Raising a lower bound a few operators at a time: 4 electrons in 5 orbitals of the benzenium ion with its C4–H10 bond stretched to 1.70 Å

The benzenium ion (C₆H₇⁺, SMILES C1=C[CH+]C=CC1, with its heavy atoms numbered from the left), with its C4–H10 bond stretched from 1.08 to 1.70 Å. Bond lengths in Å: C2–C3, C3–C4 1.40; C4–C5 1.37. We keep 4 electrons in 5 localized RHF/6-31G* orbitals, and freeze the other 38. Filled in the mean field: 1 = σ(C4–H10), 2 = π(C3–C4–C5). Empty: 3 = π*(C2–C3–C4), 4 = π*(C4–C5), 5 = σ*(C4–H10).

Let a_p and b_p remove an up and a down electron from orbital p, and E_pq = a_p†a_q + b_p†b_q. Then H = Σ h_pq E_pq + ½ Σ (pq|rs) (E_pq E_rs − δ_qr E_ps) is defined by these rounded integrals, with h_pq = h_qp and (pq|rs) = (qp|rs) = (rs|pq). Any others are set to zero. That can drop small repulsion integrals, apart from their mean field, which we add to h. With that and the rounding, this H is only a model of the active space. Energies are in millihartree.
h11 = −1853, h22 = −1672, h33 = −1097, h44 = −1282, h55 = −1481, h15 = −198, h23 = −141, h24 = −161, h34 = −44
(11|11) = 534, (11|22) = 332, (11|33) = 266, (11|44) = 309, (11|55) = 526, (22|22) = 415, (22|33) = 335, (22|44) = 410, (22|55) = 330, (33|33) = 495, (33|44) = 272, (33|55) = 264, (44|44) = 495, (44|55) = 308, (55|55) = 563
(12|12) = 14, (13|13) = 7, (14|14) = 13, (15|15) = 165, (23|23) = 62, (24|24) = 106, (25|25) = 10, (34|34) = 22, (35|35) = 6, (45|45) = 11
(11|15) = 21, (11|23) = 52, (11|24) = 72, (11|34) = 50, (22|15) = 94, (22|23) = 45, (22|24) = 30, (22|34) = 35, (33|15) = 66, (33|23) = −65, (33|24) = 58, (33|34) = 9, (44|15) = 86, (44|23) = 65, (44|24) = −48, (44|34) = 20, (55|15) = −9, (55|23) = 53, (55|24) = 73, (55|34) = 52
(12|13) = 9, (12|14) = 13, (12|25) = 11, (12|35) = 8, (12|45) = 11, (13|14) = 9, (13|25) = 7, (13|35) = 6, (13|45) = 7, (14|25) = 10, (14|35) = 8, (14|45) = 11, (15|23) = 26, (15|24) = 36, (15|34) = 25, (23|24) = 6, (23|34) = 22, (24|34) = 35, (25|35) = 7, (25|45) = 10, (35|45) = 7

E₀ is the lowest energy of this finite-basis H for 4 electrons with total spin 0. ⟨H⟩ is linear in the moments γ_pq = ⟨E_pq⟩ and Γ(pq|rs) = ⟨E_pq E_rs⟩ − δ_qr γ_ps, the spin-free one- and two-electron reduced density matrices (RDMs). As H is real, we can take the state to be real, with γ_pq = γ_qp and Γ(pq|rs) = Γ(rs|pq) = Γ(qp|sr). Minimizing ⟨H⟩ over all values of the moments that meet a chosen set of necessary conditions is a semidefinite program, and gives a lower bound (the variational 2-RDM method, or bootstrap).

Our operators are the excitations E_pq, the triplet excitations M_pq = √6 b_p†a_q, the singlet pairs S_pq = b_q a_p + b_p a_q, the triplet pairs T_pq = √6 a_q a_p, the hole pairs S† and T†, and c_p = √2 a_p and c†. The square roots only clear fractions. Averaging a state over all directions of its spin leaves γ and Γ unchanged, so we always do so, for trial states too. Then γ and Γ determine the averages of our operators' products. Normal ordering gives
⟨E_pq†E_rs⟩ = δ_pr γ_qs + Γ(qp|rs)
⟨M_pq†M_rs⟩ = 3δ_pr γ_qs − Γ(qp|rs) − 2Γ(qs|rp)
⟨S_pq†S_rs⟩ = Γ(pr|qs) + Γ(ps|qr)
For holes, add 2δ_pq w_rs + 2δ_rs w_pq − δ_ps w_rq − δ_rq w_ps to each Γ(pq|rs), where w = δ − γ.

The N-representability conditions that we impose are:
- Sum rules, two for the number of electrons and one for the total spin: Σ γ_pp = 4, Σ_r Γ(pq|rr) = 3γ_pq and Σ_r Γ(pr|rq) = 0.
- Box bounds: 0 ≤ γ_pp ≤ 2, 0 ≤ Γ(pp|qq) ≤ 4, and any other γ is within ±1 and Γ within ±2.
- ⟨A†A⟩ ≥ 0 for each single operator A above.
- The square O†O has ⟨O†O⟩ ≥ 0 for every real combination O of the operators in a chosen basis, so that their moment matrix ⟨A†B⟩ is positive semidefinite. It has a block for each type of operator, and the constant 1 counts as type E. Complete blocks give the P (S, T), Q (S†, T†) and G (E, M) conditions.

This H is small enough to diagonalize, so we do that first. To make a trial state, we take the main kets of the exact lowest state, and optimize and round their amplitudes. This trial state, which we don't normalize, gives an upper bound. In its kets, pq creates the singlet pair a_p†b_q† + a_q†b_p†, and pp creates a_p†b_p†.
ψ = 100|11 22⟩ − 20|22 55⟩ − 14|11 44⟩ − 6|11 33⟩ + 3|44 55⟩ − 2|11 24⟩ + 2|12 45⟩ + |11 34⟩ + |12 35⟩ − |15 23⟩ − |15 24⟩ + |33 55⟩
Its energy is U ≈ −4856.719, and its correlation energy, counted from its first ket, is 56. The orbitals hold 1.92, 1.95, 0.01, 0.04 and 0.08 electrons. By the gap we mean U minus the lower bound, and by a gain or loss a rise or fall of the lower bound. We also solve with complete blocks beforehand, and use that bound and E₀ to judge our progress and decide when to stop.

We start with the operators that come nearest to annihilating ψ, those whose ⟨A†A⟩ in ψ is under 0.7 times its average over all states with this number and spin:
Block E: all but the constant, E11, E22, E31, E32, E41, E42, E51 and E52
Block M: all but M31, M32, M41, M42, M51 and M52
Block S: all but S11, S12 and S22
Block S†: all but S33†, S34†, S35†, S44†, S45† and S55†
Block T: all but T12
Block T†: all but T34†, T35† and T45†
Block c: c3, c4, c5
Block c†: c1†, c2†
The bound is then −5905.

At each step we look for single operators or small groups that would rule out the current minimizer, and shortlist them, mainly by cheap estimates that use ψ. We try each candidate by solving again, and keep the one that raises the bound most per operator. Those that we show or work through are picked afterwards: the winner, and a sample that favours large gains and violations. Choices are made before rounding, and ties or very near ties are broken arbitrarily. Gains, losses and computed bounds follow from the rounded gaps, so a very small gain or loss shows as zero. Moments, matrix entries, weights and other diagnostics are each rounded from unrounded values, so they can disagree in the last digits, or show as zero when small. Numbers are computed in floating point unless they are called proved. Proved bounds are rounded outwards, and the windows between them come from the printed numbers, as do percentages. By the minimizer we mean the optimal moments, taken near their analytic centre if they aren't unique.

The dual solution is a certificate: it writes ⟨H⟩ as the bound plus nonnegative terms, such as weighted squares. A term's slack is its value in ψ, so the slacks add up to the gap and show where the bound, or ψ, falls short. In a tight certificate, an operator's square can therefore have a large weight only if the operator nearly annihilates ψ. A certificate's split into squares isn't unique, so squares that we quote in different places can come from different splits.

Step 1. The gap is 1048. We try 34 candidates, and show 13.
(a) The minimizer has Γ(15|23) = −2 (−0.06 in ψ; coefficient 52 in ⟨H⟩, counting every term with this moment), Γ(15|15) = −2 (−0.38 in ψ; coefficient 165 in ⟨H⟩), γ11 = 2, γ33 = 0, γ55 = 0, Γ(15|32) = 0, Γ(15|51) = 0 and Γ(23|32) = 0. For O = E15 + E23 + E51,
⟨O†O⟩ = [γ55 + Γ(15|51)] + [γ33 + Γ(23|32)] + [γ11 + Γ(15|51)] + 2Γ(15|32) + 2Γ(15|15) + 2Γ(15|23) = 0.00 + 0.00 + 2.00 + 0.00 − 4.00 − 4.00 = −6.00, against 1.2 in ψ.
Adding E51 would constrain Γ(15|15), Γ(15|24) and Γ(15|23), whose box-bound terms have slack 267 + 138 + 101 = 506. It gains 517.
(b) The minimizer has Γ(13|25) = −2 (0.00 in ψ; coefficient 14 in ⟨H⟩), Γ(11|22) = 4, Γ(12|21) = −2, Γ(33|55) = 0 and Γ(35|53) = 0. For O = S35 + 0.8 S12,
⟨O†O⟩ = [Γ(33|55) + Γ(35|53)] + 0.64[Γ(11|22) + Γ(12|21)] + 1.6[Γ(13|25) + Γ(15|23)] = 0.00 + 1.28 − 6.40 = −5.12, against 1.1 in ψ.
Adding S12 would constrain Γ(15|24), Γ(15|23), Γ(14|25) and Γ(13|25), whose box-bound terms have slack 138 + 101 + 40 + 28 = 307. It gains 137.
(c) The minimizer has Γ(23|24) = −2 (0.02 in ψ; coefficient 12 in ⟨H⟩) and Γ(14|25) = −2 (−0.02 in ψ; coefficient 20 in ⟨H⟩). For A = M15, B = M23 and C = M42,
⟨A†A⟩ = 3γ55 − 2Γ(11|55) − Γ(15|51) = 0
⟨A†B⟩ = −2Γ(12|35) − Γ(15|32) = 0, ⟨B†B⟩ = 3γ33 − 2Γ(22|33) − Γ(23|32) = 0
⟨A†C⟩ = −2Γ(14|25) − Γ(15|24) = 6, ⟨B†C⟩ = −3Γ(23|24) = 6, ⟨C†C⟩ = 3γ22 − 2Γ(22|44) − Γ(24|42) = 6
So O = A + B − C has ⟨O†O⟩ = −18, against 6.0 in ψ.
Adding M42 would constrain Γ(24|24), Γ(15|24), Γ(14|25) and Γ(23|24), whose box-bound terms have slack 183 + 138 + 40 + 24 = 385. It gains 277.
Gains from other candidates: E31 → 78; M32 → 185; M51 → 390; M52 → 266; S11 → 368; S33† → 132; S34† → 61; S45† → 79; T35† → 2; c3† → 2.
We keep E51, which moves an electron from σ(C4–H10) to σ*(C4–H10). To see why E15 and E51 go together, note that E15|22 55⟩ = E51|11 22⟩. These kets have amplitudes −20 and 100 in ψ, so they cancel in E15 + 0.2 E51. Its square averages to 0.0050 in ψ, against 0.081 for E15 alone. The new certificate has E51 in the square of E15 + 0.44 E24 + 0.37 E51 + 0.32 E23 + …, with weight 223, and its cross terms with E51 supply all of the coefficient 165 of Γ(15|15) in ⟨H⟩.

In tables, O combines the new operators, and perhaps some already in the basis, so that its square has a negative average at the minimizer.

Step 2. The gap is 531. We try 33 candidates, and show 9.
Slack in each block or other part of the certificate, leaving out any that rounds to zero: box bounds 490, E 16, M 11, S 11, S† 3.
Terms with most slack, taking at most one from each block: 106(2 + Γ(24|24)) has 183; 62(2 + Γ(23|23)) has 117; 20(2 + Γ(14|25)) has 40.
The off-diagonal moments that lower the minimizer's energy most, relative to ψ, are γ23 = 1.00 (0.00 in ψ; coefficient −282 in ⟨H⟩), Γ(24|24) = −2 (−0.27 in ψ; coefficient 106 in ⟨H⟩) and Γ(23|23) = −2 (−0.12 in ψ; coefficient 62 in ⟨H⟩).
The minimizer has Γ(23|24) = −2 (0.02 in ψ; coefficient 12 in ⟨H⟩), γ22 = 1.98, γ33 = 0.01, Γ(23|32) = 0.00 and Γ(24|42) = 0.01. For O = E23 + 0.6 E42,
⟨O†O⟩ = [γ33 + Γ(23|32)] + 0.36[γ22 + Γ(24|42)] + 1.2Γ(23|24) = 0.01 + 0.72 − 2.40 = −1.67, against 0.73 in ψ.
Adding E42 would constrain Γ(24|24) and Γ(23|24), whose box-bound terms have slack 183 + 24 = 207. It gains 198.
Other candidates:
add | O | ⟨O†O⟩ | in ψ | gain
M32 | M23 + M24 − M32 | −18 | 5.4 | 157
M41 | M13 − 0.6 M41 | −5.2 | 2.0 | 94
M42 | M23 + M24 − M42 | −18 | 4.4 | 213
S22 | S22 + S34 + S44 | −12 | 2.9 | 345
S44† | S22† + 0.6 S44† | −3.4 | 0.84 | 197
T12 | T13 − 0.4 T12 | −1.5 | 0.92 | 52
T34† | T24† + 0.4 T34† | −1.4 | 1.0 | 1
T45† | T12† + 0.3 T45† | −0.54 | 0.55 | 22
We keep S22, which takes a singlet pair from π(C3–C4–C5). Note that S44|11 44⟩ = S22|11 22⟩. These kets have amplitudes −14 and 100 in ψ, so they cancel in S44 + 0.14 S22. Its square averages to 0.00001 in ψ, against 0.077 for S44 alone. The new certificate has S22 in the square of S44 + 0.58 S33 + 0.28 S22 + 0.11 S34 + …, with weight 96, and its cross terms with S22 supply all of the coefficient 106 of Γ(24|24) in ⟨H⟩.

Step 3. The gap is 185.5. We try 30 candidates, and show 11.
(a) The minimizer has Γ(13|13) = −2 (0.00 in ψ; coefficient 7 in ⟨H⟩), γ11 = 1.89, γ33 = 0.01, Γ(11|33) = 0.02 and Γ(13|31) = −0.01. For O = M13 − 0.6 M31,
⟨O†O⟩ = [3γ33 − 2Γ(11|33) − Γ(13|31)] + 0.36[3γ11 − 2Γ(11|33) − Γ(13|31)] + 3.6Γ(13|13) = 0.00 + 2.03 − 7.20 = −5.17, against 2.1 in ψ.
Adding M31 would constrain Γ(13|14), Γ(13|25) and Γ(13|13), whose box-bound terms have slack 36 + 28 + 14 = 78. It gains 70.5.
(b) The minimizer has Γ(13|14) = −2 (0.00 in ψ; coefficient 18 in ⟨H⟩), Γ(11|44) = 0.16 and Γ(14|41) = −0.09. For O = M13 − 0.6 M41,
⟨O†O⟩ = [3γ33 − 2Γ(11|33) − Γ(13|31)] + 0.36[3γ11 − 2Γ(11|44) − Γ(14|41)] + 3.6Γ(13|14) = 0.00 + 1.96 − 7.20 = −5.24, against 2.0 in ψ.
Adding M41 would constrain Γ(14|25), Γ(13|14) and Γ(14|14), whose box-bound terms have slack 40 + 36 + 26 = 102. It gains 97.5.
(c) The minimizer has Γ(13|14) = −2 (0.00 in ψ; coefficient 18 in ⟨H⟩) and Γ(13|13) = −2 (0.00 in ψ; coefficient 7 in ⟨H⟩). For A = S11†, B = S34†, C = S33† and D = S44†,
⟨A†A⟩ = 4 − 4γ11 + 2Γ(11|11) = 0.00
⟨A†B⟩ = 2Γ(13|14) = −4, ⟨B†B⟩ = 2 − γ33 − γ44 + Γ(33|44) + Γ(34|43) = 1.89
⟨A†C⟩ = 2Γ(13|13) = −4, ⟨B†C⟩ = −2γ34 + 2Γ(33|34) = −0.01, ⟨C†C⟩ = 4 − 4γ33 + 2Γ(33|33) = 3.97
⟨A†D⟩ = 2Γ(14|14) = −4, ⟨B†D⟩ = −2γ34 + 2Γ(34|44) = −0.01, ⟨C†D⟩ = 2Γ(34|34) = 0.07, ⟨D†D⟩ = 4 − 4γ44 + 2Γ(44|44) = 3.79
So O = A + 0.5B + 0.4C + 0.4D has ⟨O†O⟩ = −8.7, against 1.9 in ψ.
Adding S33†, S34† and S44† would constrain Γ(13|14), Γ(14|14) and Γ(13|13), whose box-bound terms have slack 36 + 26 + 14 = 76. They gain 76.2, and separately they gain 13.7, 34.7 and 27.3.
Gains from other candidates: E41 → 96.5; M32 → 25.3; M42 → 37.4; S11 → 86.5; S34† → 34.7; T12 → 41.7; T35† → 15.7; T45† → 15.3.
We keep M41, which moves an electron from σ(C4–H10) to π*(C4–C5) and flips its spin.

Step 4. The gap is 88.0. We try 23 candidates.
Slack by part: box bounds 42, E 14, M 25, S 4, S† 3.
Off the diagonal, the energy is lowered most by Γ(15|15) = −0.67 (−0.38 in ψ; coefficient 165 in ⟨H⟩), Γ(15|22) = −0.16 (0.00 in ψ; coefficient 188 in ⟨H⟩) and Γ(13|25) = −2 (0.00 in ψ; coefficient 14 in ⟨H⟩).
As a check, we then solve for each operator not yet in block E, with these gains: the constant → 0.4; E11 → 0.3; E22 → 0.6; E31 → 37.3; E32 → 2.2; E41 → 3.7; E42 → 0.5; E52 → 32.0.
And for each not yet in block M: M31 → 40.4; M32 → 25.5; M42 → 4.6; M51 → 43.0; M52 → 31.4.
And for each not yet in block S: S11 → 28.3; S12 → 34.7.
And for each not yet in block S†: S33† → 13.2; S34† → 0.1; S35† → 25.1; S44† → 0.9; S45† → 3.6; S55† → 15.6.
And for each not yet in block T: T12 → 21.4.
And for each not yet in block T†: T34† → 0.0; T35† → 9.7; T45† → 0.0.
The best of these is also the best of our candidates. We keep M51, which moves an electron from σ(C4–H10) to σ*(C4–H10) and flips its spin. Note that M15|22 55⟩ = −M51|11 22⟩. These kets have amplitudes −20 and 100 in ψ, so they cancel in M15 − 0.2 M51. Its square averages to 0.0032 in ψ, against 0.23 for M15 alone. The new certificate has M51 in the square of M15 − 0.27 M51 + 0.25 M43 + 0.24 M23 + …, with weight 54, and its cross terms with M51 supply 87 of the coefficient 165 of Γ(15|15) in ⟨H⟩.

Step 5. The gap is 45.0. We try 19 candidates, and show 7.
(a) The minimizer has Γ(13|13) = −2 (0.00 in ψ; coefficient 7 in ⟨H⟩), γ11 = 1.88, γ33 = 0.03, Γ(11|11) = 1.81 and Γ(33|33) = 0.02. For O = S11† + 0.6 S33†,
⟨O†O⟩ = [4 − 4γ11 + 2Γ(11|11)] + 0.36[4 − 4γ33 + 2Γ(33|33)] + 2.4Γ(13|13) = 0.10 + 1.41 − 4.80 = −3.29, against 1.6 in ψ.
Adding S33† gains 12.7.
(b) For O = S33 + 0.6 S11,
⟨O†O⟩ = 2Γ(33|33) + 0.72Γ(11|11) + 2.4Γ(13|13) = 0.04 + 1.30 − 4.80 = −3.46, against 1.4 in ψ.
Adding S11 gains 16.5.
Gains from other candidates: E31 → 13.9; E42 → 5.7; M31 → 15.2; M42 → 2.3; M52 → 3.9.
We keep S11, which takes a singlet pair from σ(C4–H10). Note that S55|22 55⟩ = S11|11 22⟩. These kets have amplitudes −20 and 100 in ψ, so they cancel in S55 + 0.2 S11. Its square averages to 0.0002 in ψ, against 0.15 for S55 alone. The new certificate has S11 in the square of S55 − 0.87 S15 + 0.22 S11 + 0.13 S33 + …, with weight 58, and its cross terms with S11 supply all of the coefficient 7 of Γ(13|13) in ⟨H⟩.

If a square averages to −v at the minimizer, forcing it up to zero should raise the bound by about kv²/2, where k is its stiffness. A new operator often gains more than that, since it allows other squares too. One extra solve gives the stiffness of every square: 1/k = gᵀ(∇²Φ)⁻¹g, where g is the gradient of that average with respect to the independent moments, and Φ = −μ Σ log det is the interior-point solver's barrier, summed over the blocks and scalar inequalities, at the central path's point with μ = gap/200. These estimates can be a poor guide, so we leave them out at steps where box bounds account for much of the gap, and out of a step's table, or its set of worked examples, if that has an estimate far above the gap.

Step 6. The gap is 28.48. We try 18 candidates, and show 10.
(a) The minimizer has Γ(11|33) = 0.038 (0.015 in ψ) and Γ(15|23) = −0.16 (−0.06 in ψ; coefficient 52 in ⟨H⟩). For A = M13 and B = M52,
⟨A†A⟩ = 3γ33 − 2Γ(11|33) − Γ(13|31) = 0.011
⟨A†B⟩ = −Γ(13|25) − 2Γ(15|23) = 0.40, ⟨B†B⟩ = 3γ22 − 2Γ(22|55) − Γ(25|52) = 5.48
So O = A − 0.07B has ⟨O†O⟩ = −0.018, against 0.014 in ψ.
Adding M52 would give the enlarged matrix the lowest eigenvalue −0.11, whose eigenvector's square has stiffness 350, which suggests a gain of 2.1. It gains 3.20.
(b) The minimizer has Γ(11|11) = 1.822 (1.92 in ψ), γ11 = 1.893, γ55 = 0.11, Γ(15|15) = −0.42 and Γ(55|55) = 0.10. For O = S11† + 0.2 S55†,
⟨O†O⟩ = [4 − 4γ11 + 2Γ(11|11)] + 0.04[4 − 4γ55 + 2Γ(55|55)] + 0.8Γ(15|15) = 0.072 + 0.150 − 0.336 = −0.114, against less than 0.001 in ψ.
Adding S55† would give eigenvalue −0.13 and stiffness 540, so we expect 4.6. It gains 6.92.
(c) The minimizer has Γ(15|24) = −0.30 (−0.08 in ψ; coefficient 72 in ⟨H⟩). For A = E15, B = E24, C = E42 and D = E51,
⟨A†A⟩ = γ55 + Γ(15|51) = 0.11
⟨A†B⟩ = Γ(15|42) = 0.050, ⟨B†B⟩ = γ44 + Γ(24|42) = 0.09
⟨A†C⟩ = Γ(15|24) = −0.30, ⟨B†C⟩ = Γ(24|24) = −0.37, ⟨C†C⟩ = γ22 + Γ(24|42) = 1.90
⟨A†D⟩ = Γ(15|15) = −0.42, ⟨B†D⟩ = Γ(15|24) = −0.30, ⟨C†D⟩ = Γ(15|42) = 0.05, ⟨D†D⟩ = γ11 + Γ(15|51) = 1.90
So O = A + B + 0.3C + 0.3D has ⟨O†O⟩ = −0.18, against 0.041 in ψ.
Adding E42 would give eigenvalue −0.10 and stiffness 1600, so we expect 8.0. It gains 7.12.
Gains from other candidates: E11 → 0.66; E22 → 0.81; E32 → 1.82; E52 → 0.73; M42 → 2.26; S12 → 6.39; S44† → 3.33.
We keep E42, which moves an electron from π(C3–C4–C5) to π*(C4–C5). Note that E24|11 44⟩ = E42|11 22⟩. These kets have amplitudes −14 and 100 in ψ, so they cancel in E24 + 0.14 E42. Its square averages to 0.0048 in ψ, against 0.043 for E24 alone. The new certificate has E42 in the square of E15 + 0.97 E23 + 0.63 E24 + 0.17 E42 + …, with weight 66, and its cross terms with E42 supply 23 of the coefficient 72 of Γ(15|24) in ⟨H⟩.

Step 7. The gap is 21.36. We try 17 candidates, and show 8.
Terms with most slack: the square of M12 − 0.59 M14 + 0.5 M53 − 0.34 M21 + … with weight 20 has 5; the square of E15 + 0.95 E23 + 0.62 E24 + 0.4 E43 + … with weight 67 has 3.1; the square of S44 + 0.9 S33 + 0.35 S34 + 0.3 S22 + … with weight 58 has 2.6.
(a) The minimizer has Γ(22|22) = 1.82 (1.95 in ψ), Γ(11|11) = 1.82 (1.92 in ψ), γ22 = 1.90 (1.95 in ψ), γ11 = 1.90, γ55 = 0.10, Γ(11|22) = 3.706, Γ(11|55) = 0.003, Γ(22|55) = 0.176 and Γ(55|55) = 0.10. For O = E11 − E22 + 0.7 E55,
⟨O†O⟩ = [γ11 + Γ(11|11)] + [γ22 + Γ(22|22)] + 0.49[γ55 + Γ(55|55)] − 2Γ(11|22) + 1.4Γ(11|55) − 1.4Γ(22|55) = 3.720 + 3.720 + 0.098 − 7.412 + 0.004 − 0.246 = −0.116, against 0.11 in ψ.
Adding E11 and E22 would give eigenvalue −0.10 and stiffness 1600, so we expect 8.0. They gain 10.99, and separately they gain 0.58 and 0.60.
(b) The minimizer has Γ(11|11) = 1.816 (1.92 in ψ), γ11 = 1.898 and Γ(15|15) = −0.41. For O = S11† + 0.2 S55†,
⟨O†O⟩ = [4 − 4γ11 + 2Γ(11|11)] + 0.04[4 − 4γ55 + 2Γ(55|55)] + 0.8Γ(15|15) = 0.040 + 0.152 − 0.328 = −0.136, against less than 0.001 in ψ.
Adding S55† would give eigenvalue −0.14 and stiffness 540, so we expect 5.3. It gains 7.99.
(c) The minimizer has Γ(15|23) = −0.22 (−0.06 in ψ; coefficient 52 in ⟨H⟩) and Γ(11|33) = 0.05 (0.01 in ψ). For A = M13, B = M14 and C = M52,
⟨A†A⟩ = 3γ33 − 2Γ(11|33) − Γ(13|31) = 0.01
⟨A†B⟩ = 3γ34 − 2Γ(11|34) − Γ(13|41) = 0.000, ⟨B†B⟩ = 3γ44 − 2Γ(11|44) − Γ(14|41) = 0.03
⟨A†C⟩ = −Γ(13|25) − 2Γ(15|23) = 0.51, ⟨B†C⟩ = −Γ(14|25) − 2Γ(15|24) = 0.45, ⟨C†C⟩ = 3γ22 − 2Γ(22|55) − Γ(25|52) = 5.45
So O = A + 0.7B − 0.2C has ⟨O†O⟩ = −0.087, against 0.14 in ψ.
Adding M52 would give eigenvalue −0.087 and stiffness 450, so we expect 1.7. It gains 2.63.
Gains from other candidates: E22 → 0.60; E41 → 0.98; E52 → 2.55; M42 → 2.92; S12 → 7.19.
We keep S55†, which puts a singlet pair into σ*(C4–H10).

Step 8. The gap is 13.37. We try 19 candidates, and show 8.
Slack by part: E 4.7, M 4.8, S 2.6, S† 0.9, T 0.4.
Terms with most slack: the square of M24 + 0.93 M15 + 0.75 M23 − 0.7 M55 + … with weight 13 has 2.8; the square of E23 + 0.88 E24 + 0.64 E43 + 0.61 E15 + … with weight 82 has 2.7; the square of S15 + 0.89 S33 + 0.71 S44 + 0.61 S24 + … with weight 51 has 1.4.
add | lowest eigenvector of the enlarged matrix | eigenvalue −v | eigenvector's square in ψ | k | kv²/2 | gain
E11 | 0.9 E24 + 0.2 E23 + 0.2 E42 + 0.06 E11 + … | −0.013 | 0.010 | 5300 | 0.45 | 0.76
E32 | 0.7 E15 + 0.6 E23 + 0.2 E34 + 0.1 E32 + … | −0.037 | 0.019 | 3600 | 2.5 | 2.42
E41 | 0.9 E25 + 0.3 E13 + 0.2 E45 + 0.1 E41 + … | −0.017 | 0.031 | 1300 | 0.19 | 0.47
M31 | 0.9 M25 + 0.2 M13 + 0.2 M14 − 0.08 M31 + … | −0.040 | 0.053 | 790 | 0.63 | 0.69
M42 | 0.7 M24 + 0.5 M15 + 0.3 M22 − 0.2 M42 + … | −0.17 | 0.040 | 200 | 2.9 | 4.24
M52 | 0.7 M13 + 0.6 M14 − 0.3 M54 − 0.1 M52 + … | −0.061 | 0.053 | 570 | 1.1 | 1.34
S12 | 0.7 S45 + 0.6 S35 + 0.3 S14 + 0.2 S12 + … | −0.088 | 0.055 | 830 | 3.2 | 4.07
S44† | 0.8 S22† − 0.6 S24† + 0.2 S23† + 0.2 S44† + … | −0.075 | 0.017 | 840 | 2.4 | 1.50
We keep M42, which moves an electron from π(C3–C4–C5) to π*(C4–C5) and flips its spin. The new certificate has M42 in the square of M24 − 0.35 M44 − 0.35 M55 − 0.15 M42 + …, with weight 47, and its cross terms with M42 supply 43 of the coefficient 106 of Γ(24|24) in ⟨H⟩.

Step 9. The gap is 9.13. We try 17 candidates.
Terms with most slack: the square of E23 + 0.9 E24 + 0.56 E43 + 0.52 E15 + … with weight 89 has 2.7; the square of S15 + 0.36 S33 + 0.32 S24 − 0.22 S55 + … with weight 139 has 1.2; the square of M55 − 0.99 M23 + 0.91 M44 − 0.73 M15 + … with weight 14 has 0.9.
As a check, we then solve for each operator not yet in block E, with these gains: the constant → 0.48; E11 → 0.51; E22 → 0.45; E31 → 0.06; E32 → 1.98; E41 → 0.15; E52 → 0.31.
And for each not yet in block M: M31 → 0.63; M32 → 1.38; M52 → 0.85.
And for each not yet in block S: S12 → 1.82.
And for each not yet in block S†: S33† → 0.05; S34† → 0.28; S35† → 0.00; S44† → 0.51; S45† → 0.00.
And for each not yet in block T: T12 → 0.07.
The best of these is also the best of our candidates. We keep E32, which moves an electron from π(C3–C4–C5) to π*(C2–C3–C4).

Step 10. The gap is 7.15. We try 15 candidates, and show 7.
Slack by part: E 2.7, M 2.1, S 1.8, S† 0.2, T 0.4.
(a) The minimizer has Γ(22|22) = 1.89 (1.95 in ψ) and Γ(11|11) = 1.88 (1.92 in ψ). For A = E11, B = E22, C = E55 and D = E44,
⟨A†A⟩ = γ11 + Γ(11|11) = 3.781
⟨A†B⟩ = Γ(11|22) = 3.752, ⟨B†B⟩ = γ22 + Γ(22|22) = 3.827
⟨A†C⟩ = Γ(11|55) = 0.000, ⟨B†C⟩ = Γ(22|55) = 0.155, ⟨C†C⟩ = γ55 + Γ(55|55) = 0.17
⟨A†D⟩ = Γ(11|44) = 0.066, ⟨B†D⟩ = Γ(22|44) = 0.005, ⟨C†D⟩ = Γ(44|55) = 0.035, ⟨D†D⟩ = γ44 + Γ(44|44) = 0.10
So O = A − B + 0.9C − 0.7D has ⟨O†O⟩ = −0.12, against 0.023 in ψ.
Adding E11 and E22 would give eigenvalue −0.048 and stiffness 1400, so we expect 1.6. They gain 3.39, and separately they gain 0.84 and 0.70.
(b) The minimizer has Γ(22|22) = 1.892 (1.95 in ψ), γ22 = 1.935, γ44 = 0.05, Γ(24|24) = −0.277 and Γ(44|44) = 0.04. For O = S22† + 0.14 S44†,
⟨O†O⟩ = [4 − 4γ22 + 2Γ(22|22)] + 0.0196[4 − 4γ44 + 2Γ(44|44)] + 0.56Γ(24|24) = 0.044 + 0.076 − 0.155 = −0.035, against 0.015 in ψ.
Adding S44† would give eigenvalue −0.056 and stiffness 850, so we expect 1.3. It gains 1.12.
(c) The minimizer has Γ(13|25) = −0.12 (0.00 in ψ; coefficient 14 in ⟨H⟩). For A = S35 and B = S12,
⟨A†A⟩ = Γ(33|55) + Γ(35|53) = 0.0173
⟨A†B⟩ = Γ(13|25) + Γ(15|23) = −0.211, ⟨B†B⟩ = Γ(11|22) + Γ(12|21) = 1.92
So O = A + 0.1B has ⟨O†O⟩ = −0.0057, against 0.0093 in ψ.
Adding S12 would give eigenvalue −0.029 and stiffness 2000, so we expect 0.84. It gains 1.16.
Gains from other candidates: E22 → 0.70; E52 → 0.46; M32 → 0.96; M52 → 0.62.
We keep E11 and E22. The sum E22 + E44 counts the electrons in π(C3–C4–C5) and π*(C4–C5) together, and that number fluctuates much less than its parts: its variance is 0.015 in ψ, against 0.093 for E22 alone. The new certificate has E22 in the square of E15 − 0.71 E55 − 0.68 E11 + 0.68 E22 + 0.64 E44 + 0.18 E51 + …, with weight 65, and its cross terms with E22 supply 104 of the coefficient 188 of Γ(15|22) in ⟨H⟩.

Step 11. The gap is 3.76. We try 13 candidates, and show 9.
Slack by part: E 2.01, M 0.63, S 0.61, S† 0.15, T 0.36.
(a) The minimizer has Γ(14|25) = −0.053 (−0.019 in ψ; coefficient 20 in ⟨H⟩) and Γ(13|25) = −0.05 (0.00 in ψ; coefficient 14 in ⟨H⟩). For A = S45, B = S35 and C = S12,
⟨A†A⟩ = Γ(44|55) + Γ(45|54) = 0.004
⟨A†B⟩ = Γ(34|55) + Γ(35|54) = 0.000, ⟨B†B⟩ = Γ(33|55) + Γ(35|53) = 0.007
⟨A†C⟩ = Γ(14|25) + Γ(15|24) = −0.14, ⟨B†C⟩ = Γ(13|25) + Γ(15|23) = −0.12, ⟨C†C⟩ = Γ(11|22) + Γ(12|21) = 1.87
So O = A + 0.7B + 0.1C has ⟨O†O⟩ = −0.019, against 0.0028 in ψ.
Adding S12 would give eigenvalue −0.013 and stiffness 7000, so we expect 0.59. It gains 0.67.
(b) The minimizer has Γ(14|14) = −0.05 (0.00 in ψ; coefficient 13 in ⟨H⟩) and Γ(12|12) = −0.011 (0.000 in ψ; coefficient 14 in ⟨H⟩). For A = S11†, B = S22†, C = S44† and D = S55†,
⟨A†A⟩ = 4 − 4γ11 + 2Γ(11|11) = 0.167
⟨A†B⟩ = 2Γ(12|12) = −0.022, ⟨B†B⟩ = 4 − 4γ22 + 2Γ(22|22) = 0.096
⟨A†C⟩ = 2Γ(14|14) = −0.108, ⟨B†C⟩ = 2Γ(24|24) = −0.563, ⟨C†C⟩ = 4 − 4γ44 + 2Γ(44|44) = 3.91
⟨A†D⟩ = 2Γ(15|15) = −0.776, ⟨B†D⟩ = 2Γ(25|25) = −0.014, ⟨C†D⟩ = 2Γ(45|45) = 0.02, ⟨D†D⟩ = 4 − 4γ55 + 2Γ(55|55) = 3.82
So O = A + 0.9B + 0.2C + 0.2D has ⟨O†O⟩ = −0.045, against 0.034 in ψ.
Adding S44† would give eigenvalue −0.029 and stiffness 720, so we expect 0.30. It gains 0.28.
Gains from other candidates: E31 → 0.07; E41 → 0.23; E41 and E52 → 0.49; M31 → 0.05; M32 → 0.44; M52 → 0.23; S34† → 0.03.
We keep S12, which takes a singlet pair from σ(C4–H10) and π(C3–C4–C5).

With 12 operators added, the bound is −4859.81 and the gap is 3.09. We stop here, because little is left to gain in this way.

To judge what completing one block would gain, we can add up kv²/2 over the negative eigenvectors that it would have at the last minimizer:
block | lowest eigenvalue | Σ kv²/2 | gain
E | −0.0018 | 0.03 | 0.05
M | −0.0093 | 0.09 | 0.17
S† | −0.028 | 0.30 | 0.27
T | 0 | 0 | 0.00
T† | 0.0051 | 0 | 0.00
Completing every block, which gives all of P, Q and G, would leave a gap of 2.588. Adding the T1 and T2 conditions as well, ⟨O†O + OO†⟩ ≥ 0 for every cubic O, would leave 0.638.

To see which of the first 10 choices still matter, we take each out of the final basis in turn:
operators | gain when added | loss if removed now
E51 | 517 | 22.80
S22 | 345 | 9.38
M41 | 97.5 | 0.00
M51 | 43.0 | 1.48
S11 | 16.5 | 17.19
E42 | 7.12 | 11.08
S55† | 7.99 | 0.54
M42 | 4.24 | 0.82
E32 | 1.98 | 2.48
E11, E22 | 3.39 | 2.90

Every eigenstate is also stationary, with ⟨[H, E_pq]⟩ = 0, which is linear in the same moments.
This is what the most violated of these conditions would have gained at step 3, where the gap was 185.5 and our choice gained 97.5:
condition | value at the minimizer | gain
⟨[H, E15]⟩ = 0 | 141 | 2.2
⟨[H, E23]⟩ = 0 | −4.0 | 0.1
⟨[H, E24]⟩ = 0 | −3.1 | 0.0
⟨[H, E34]⟩ = 0 | 18 | 7.2
Imposing them for all p and q gains 12.6 at that step, 0.00 with the final basis, and 0.000 with complete blocks.

A cheaper search takes the candidate with the highest score per operator at each step, without trying the others. Let −v be the lowest eigenvalue that the candidate's block would have at the minimizer, and s the average in ψ of that eigenvector's square. To offset the factors √6, we divide the violations in blocks M, T and T† by 3 before comparing them. From the same start, each score picks up to 12 operators, and stops sooner if it finds no candidate that fits. These are its picks, and the gap after each:
By the violation v: S22 → 686; S11 → 328; S12 → 192.2; E51 → 24.05; S55† → 17.75; E42 → 9.77; S44† → 8.33; E32 → 6.11; M42 and M51 → 5.20; S33† → 4.68; E11 → 4.17.
By the relative violation v/(v + s): S12 → 911; E51 → 462; M51 → 459; S22 → 104.7; S55† → 99.9; S34† → 64.3; S11 → 17.64; M42 → 15.93; M32 → 15.63; E42 → 7.07; S44† → 6.64; S33† → 6.18.
By their product v²/(v + s): S22 → 686; S11 → 328; S12 → 192.2; E51 → 24.05; S55† → 17.75; E42 → 9.77; S44† → 8.33; M42 and M51 → 6.98; S33† → 6.48; E32 → 4.68; M32 → 4.56.
The search above left 3.09 after 12 operators.

The sum-of-squares certificate for the conditions that we chose, rounded to rational numbers and verified in exact arithmetic, proves E₀ ≥ −4859.81. These are some of its main squares:
weight | operator | slack
197 | E15 − 0.25 E55 + 0.25 E22 − 0.24 E11 + … | 0.48
116 | S33 − 0.47 S23 + 0.34 S44 + 0.12 S22 + … | 0.10
106 | E24 + 0.59 E23 − 0.26 E44 + 0.26 E55 + … | 0.12
68 | S44 − 0.59 S24 + 0.55 S23 + 0.13 S22 + … | 0.17
32 | S55 + 0.2 S11 + 0.11 S24 − 0.1 S23 + … | 0.02
25 | M15 + 0.27 M23 − 0.21 M51 − 0.15 M44 + … | 0.13
The sum E11 + E55 counts the electrons in σ(C4–H10) and σ*(C4–H10) together, and that number fluctuates much less than its parts: its variance is 0 in ψ, against 0.15 for E55 alone.

With the trial state, we have proved −4859.81 ≤ E₀ ≤ −4856.71, a window of 3.10, or 5.5% of ψ's correlation energy. Our earlier diagonalization gave E₀ ≈ −4857.32, so the lower bound is off by 2.49 and the upper by 0.61.